A two-dimensional donor in a magnetic field: moment bounds

In effective atomic units H = ½(p + A)² − 1/r in the continuum plane, with A_φ = 0.1r and no spin. Enclose E, the lowest level that goes as e^(imφ) with m = 0.

Bounds are rounded outwards (lower ones down, upper ones up). Gaps and percentages come from the printed numbers.

The radial potential is −1/r + 0.005r². Without the charge, the lowest radial function is g = exp(−0.05r²), at 0.1. Write E = 0.1 − b. Then b > 0, and dropping the r² term gives b ≤ 2.1.

The true radial function ψ is positive, so μⱼ = ∫rʲgψ dr are moments of a positive measure. Testing the equation against rʲg gives (b + 0.1j)μⱼ₊₁ = μⱼ + ½j²μⱼ₋₁. From μ₀ = 1,
  μ₁ = 1/b
  μ₂ = (μ₁ + ½μ₀)/(b + 0.1) = (10 + 5b)/[b(1 + 10b)]
  μ₃ = (μ₂ + 2μ₁)/(b + 0.2) = (60 + 125b)/[b(1 + 10b)(1 + 5b)]
  μ₄ = (μ₃ + (9/2)μ₂)/(b + 0.3) = (1050 + 3725b + 1125b²)/[b(1 + 10b)(1 + 5b)(3 + 10b)]
  μ₅ = (μ₄ + 8μ₃)/(b + 0.4) = (12450 + 57625b + 55625b²)/[b(1 + 10b)(1 + 5b)(3 + 10b)(2 + 5b)]
  μ₆ = (μ₅ + (25/2)μ₄)/(b + 0.5) = (77400 + 432750b + 633125b² + 140625b³)/[b(1 + 10b)(1 + 5b)(3 + 10b)(2 + 5b)(1 + 2b)]

So every Hankel determinant of the moments is positive. Each is cleared of positive factors here, and solved within the interval left so far.
  μ₀μ₂ − μ₁²: −1 + 5b² > 0, so b ≥ 0.44721.
  μ₁μ₃ − μ₂²: −8 + 25b + 145b² − 25b³ > 0, which gains nothing at this precision.
  3×3, from μ₀ to μ₄: −18 + 21b + 150b² − 2270b³ − 8800b⁴ − 5250b⁵ + 10000b⁶ > 0, so b ≥ 1.3171.
  3×3, from μ₁ to μ₅: −216 − 4950b − 90375b² − 256350b³ + 1188500b⁴ + 5511250b⁵ + 4331250b⁶ − 2500000b⁷ > 0, which gains nothing at this precision.
  4×4, from μ₀ to μ₆: −4860 − 119556b − 1062855b² − 5499180b³ − 12458100b⁴ + 49640600b⁵ + 351568000b⁶ + 180435000b⁷ − 3238000000b⁸ − 9131250000b⁹ − 7802812500b¹⁰ + 1087500000b¹¹ + 3000000000b¹² > 0, so b ≥ 1.9348.

Exact root isolation continues this, with abs(b) taken at the last upper bound:
last moment | degree in b | b ≥ | b ≤ | gap/abs(b) | seconds
μ₂ | 2 | 0.4 | 2.1 | 0.81 | <0.001
μ₃ | 3 | 0.4 | 2.1 | 0.81 | <0.001
μ₄ | 6 | 1.31 | 2.10 | 0.38 | 0.002
μ₅ | 7 | 1.31 | 2.10 | 0.38 | 0.002
μ₆ | 12 | 1.93 | 2.10 | 0.081 | 0.006
μ₇ | 14 | 1.93 | 2.10 | 0.081 | 0.008
μ₈ | 20 | 2.073 | 2.100 | 0.013 | 0.01
μ₉ | 22 | 2.073 | 2.100 | 0.013 | 0.02
μ₁₀ | 30 | 2.0948 | 2.1000 | 0.0025 | 0.03
μ₁₁ | 33 | 2.0948 | 2.0995 | 0.0022 | 0.04
μ₁₂ | 42 | 2.0977 | 2.0995 | 8.6e-4 | 0.1
μ₁₃ | 45 | 2.09772 | 2.09828 | 2.7e-4 | 0.2
μ₁₄ | 56 | 2.09808 | 2.09828 | 9.5e-5 | 0.2
So −1.99828 ≤ E ≤ −1.99808. First-order theory gives b ≈ √0.1·Γ(1/2)/Γ(1) ≈ 0.5605, which understates the binding by 73%.